Heat-bath dynamics of the paths of a 3-state Markov chain

A doubly infinite sequence of the letters a, b, c is a stationary Markov chain, whose transition matrix is [[2,1,3], [4,1,1], [3,2,1]]/6. At rate 1 each site is redrawn given all the others. Bound the generator's gap Δ in equilibrium.

All bounds are rounded outwards (lower ones down, upper ones up). The percentage width comes from the printed bounds.

Minus the generator is H = Σhᵢ, with projectors hᵢ = 1 − (conditional average over site i). In each context, with a dot for that site, the odds of a:b:c are
4:4:9 in a·a
2:1:6 in a·b
6:1:3 in a·c
8:4:3 in b·a
4:1:2 in b·b
12:1:1 in b·c
6:8:3 in c·a
3:2:2 in c·b
9:2:1 in c·c

Path coupling gives Δ ≥ κ if a one-site difference between two copies always heals faster, by κ, than it spreads. The difference heals at rate 1, and spreads at the total variation by which it shifts a neighbour's law. When the site beyond is a, b, c, that is:
difference | left | right | worst total
a/b | 7/51, 13/105, 22/119 | 28/85, 8/21, 9/35 | 202/357
a/c | 31/85, 34/105, 27/68 | 6/17, 8/21, 13/60 | 1111/1428
b/c | 17/45, 2/7, 9/28 | 52/255, 1/7, 3/28 | 89/153
So κ = 1 − 1111/1428 = 317/1428.

On 2 free sites (in parentheses) between fixed ones, the slowest blocks of H are
a(aa,ab,ac,ba,bb,bc,ca,cb,cc)a: [[2340,−360,−810,−360,0,0,−810,0,0], [−360,2360,−810,0,−170,0,0,−1020,0], [−360,−360,1332,0,0,−153,0,0,−459], [−360,0,0,1884,−408,−306,−810,0,0], [0,−340,0,−816,2482,−306,0,−1020,0], [0,0,−918,−816,−408,2601,0,0,−459], [−360,0,0,−360,0,0,1710,−720,−270], [0,−340,0,0,−170,0,−540,1320,−270], [0,0,−918,0,0,−153,−540,−720,2331]]/1530, eigenvalues 0, 0.640, 0.845, 1.16, 1.36, …
a(aa,ab,ac,ba,bb,bc,ca,cb,cc)b: eigenvalues 0, 0.625, 0.865, 1.13, 1.38, …
c(aa,ab,ac,ba,bb,bc,ca,cb,cc)a: eigenvalues 0, 0.644, 0.837, 1.16, 1.36, …
c(aa,ab,ac,ba,bb,bc,ca,cb,cc)b: characteristic polynomial x(x − 2)⁴(5831x⁴ − 23324x³ + 34027x² − 21406x + 4888), eigenvalues 0, 0.618, 0.863, 1.14, 1.38, …

A short certificate, checked exactly, is M = {h₁,h₂} + ΣᵢΣ_P aᵢ(P) Pᵢ ≥ 0, where h = ΣP, with one projector P for each context:
context | a₁, a₂ | 1 − Σa
a·a | 0.3, 0.39 | 0.31
a·b | 0.38, 0.31 | 0.31
a·c | 0.4, 0.29 | 0.31
b·a | 0.33, 0.36 | 0.31
b·b | 0.15, 0.54 | 0.31
b·c, c·c | 0.45, 0.24 | 0.31
c·a | 0.35, 0.34 | 0.31
c·b | 0.25, 0.44 | 0.31
The anticommutators have total weight 1 at distance 1, as in H², and farther terms commute and have products ≥ 0. So the translates of M add up to at most H² − 0.31H, and Δ ≥ 0.31.

The transfer matrix on a, b, c is [[2,1,3], [4,1,1], [3,2,1]]/6. From (x − 1)(18x² + 6x + 1) = 0 its top eigenvalue is 1, with left vector (23, 11, 16) and right (1, 1, 1). So P(aa) = 23/150, P(ab) = 23/300, P(ac) = 23/100, P(ba) = 11/75, P(bb) = 11/300, P(bc) = 11/300, P(ca) = 4/25, P(cb) = 8/75, P(cc) = 4/75.

Upper bounds. A test function Σₓe^(ikx)uₓ gives Δ ≤ f/S, its Dirichlet form over its variance, per site. Below, [w] is 1 where the string w occurs and 0 elsewhere. For u = [a] − [c] at k = π, f sums probability × rate × |change|² over one direction of each move that contributes: a(b→a)a 23/450 × 4/17 × 1; a(b→a)b 23/1800 × 2/9 × 1; a(b→a)c 23/1800 × 3/5 × 1; a(c→a)a 23/200 × 4/17 × 4; a(c→a)b 23/300 × 2/9 × 4; a(c→a)c 23/600 × 3/5 × 4; a(c→b)a 23/200 × 4/17 × 1; a(c→b)b 23/300 × 1/9 × 1; a(c→b)c 23/600 × 1/10 × 1; b(b→a)a 11/450 × 8/15 × 1; b(b→a)b 11/1800 × 4/7 × 1; b(b→a)c 11/1800 × 6/7 × 1; b(c→a)a 11/600 × 8/15 × 4; b(c→a)b 11/900 × 4/7 × 4; b(c→a)c 11/1800 × 6/7 × 4; b(c→b)a 11/600 × 4/15 × 1; b(c→b)b 11/900 × 1/7 × 1; b(c→b)c 11/1800 × 1/14 × 1; c(b→a)a 16/225 × 6/17 × 1; c(b→a)b 4/225 × 3/7 × 1; c(b→a)c 4/225 × 3/4 × 1; c(c→a)a 2/75 × 6/17 × 4; c(c→a)b 4/225 × 3/7 × 4; c(c→a)c 2/225 × 3/4 × 4; c(c→b)a 2/75 × 8/17 × 1; c(c→b)b 4/225 × 2/7 × 1; c(c→b)c 2/225 × 1/6 × 1. S is the Fourier sum of the covariances at all distances, and both come from unrounded values. The best few distinct bounds from each length of string, with k the best multiple of π/2 or π/3 for each u:
u | mean | covariance at distance 0, 1, … | k | S | f | Δ ≤
[a] | 23/50 | 621/2500, −437/7500, 253/45000 | π | 483/1300 | 0.203 | 0.547
[c] | 8/25 | 136/625, −92/1875, 8/1875 | π | 8/25 | 0.1784 | 0.558
[a] − [b] | 6/25 | 389/625, −341/3750, −8/1875 | π | 253/325 | 0.540 | 0.694
[a] − [c] | 7/50 | 1901/2500, −761/3750, 127/5000 | π | 1567/1300 | 0.607 | 0.504
[ac] | 23/100 | 0.177, −529/10000, 23/5000 | π | 23/80 | 0.21365 | 0.744
[ca] | 4/25 | 84/625, −16/625, 9/625 | π | 72/325 | 0.1793 | 0.810
[aca] | 23/200 | 0.102, −529/40000, 621/40000 | π | 0.1670 | 0.1492 | 0.894
[cac] | 2/25 | 46/625, −4/625, 17/1250 | π | 3/25 | 371/3060 | 1.02
Optimizing u on 2, 3, 4, 5 sites (6, 18, 54, 162 parameters, 0.2 s) gives Δ ≤ 0.4861, 0.48478, 0.48472, 0.48471 at k = 19π/24.

Lower bounds. Let εₘ be the least nonzero level of m consecutive terms with the worst fixed boundary. Terms more than 1 apart commute, so their products are ≥ 0, and ‖h‖ ≤ 1. Squaring the block and adding its translates, as Knabe did, then gives Δ ≥ (mεₘ − 1)/(m − 1). Gosset and Mozgunov's weights j(m + 1 − j) on the terms give (35/32)(ε₅ − 1/7) at m = 5. More flexibly, a semidefinite program makes Σᵢⱼhᵢhⱼ/(m − |i − j|) − γΣhᵢ/m + Y⊗1 − 1⊗Y ≥ 0 on the block, where Y acts on the excited states of m − 1 terms, within each class of strings that they connect. Over all translates Y cancels and only distant products are missing, so H² ≥ γH and Δ ≥ γ.
m | largest matrix | εₘ ≥ | that boundary | Knabe | Gosset–Mozgunov | unknowns in Y | γ | seconds
2 | 9 | 0.6183 | c…b | 0.2366 | 0.2366 | 27 | 0.465 | 0.04
3 | 27 | 0.5280 | c…b | 0.292 | 19/60 | 324 | 0.4826 | 0.1
4 | 81 | 0.5009 | c…a | 0.334 | 0.358 | 3159 | 0.48438 | 7
5 | 243 | 0.4942 | c…a | 0.367 | 0.384 | – | not run | 0.3

What mattered at m = 3. Each version of that inequality is limited by a worst block state (uncertified), whose products at distance 0, 1, … add up to about the best γ, in units of its energy. With Y = 0 it has 22, 50, 28% of its energy on successive terms, whereas Y forces equal shares.
version | % of its energy in the leading contexts | products by distance | γ
Y = 0 | a·b: 20, c·a: 15, a·c: 14, c·b: 14, the rest: 37 | 1.000, −0.708, 0.001 | 0.293
no products beyond distance 1 | a·a: 21, a·c: 17, c·a: 13, a·b: 13, the rest: 36 | 1.000, −0.532 | 0.467
full | a·a: 23, a·c: 16, c·a: 14, a·b: 13, the rest: 34 | 1.000, −0.520, 0.003 | 0.4826

So 0.48438 ≤ Δ ≤ 0.48471, a width of 0.068% of the upper bound.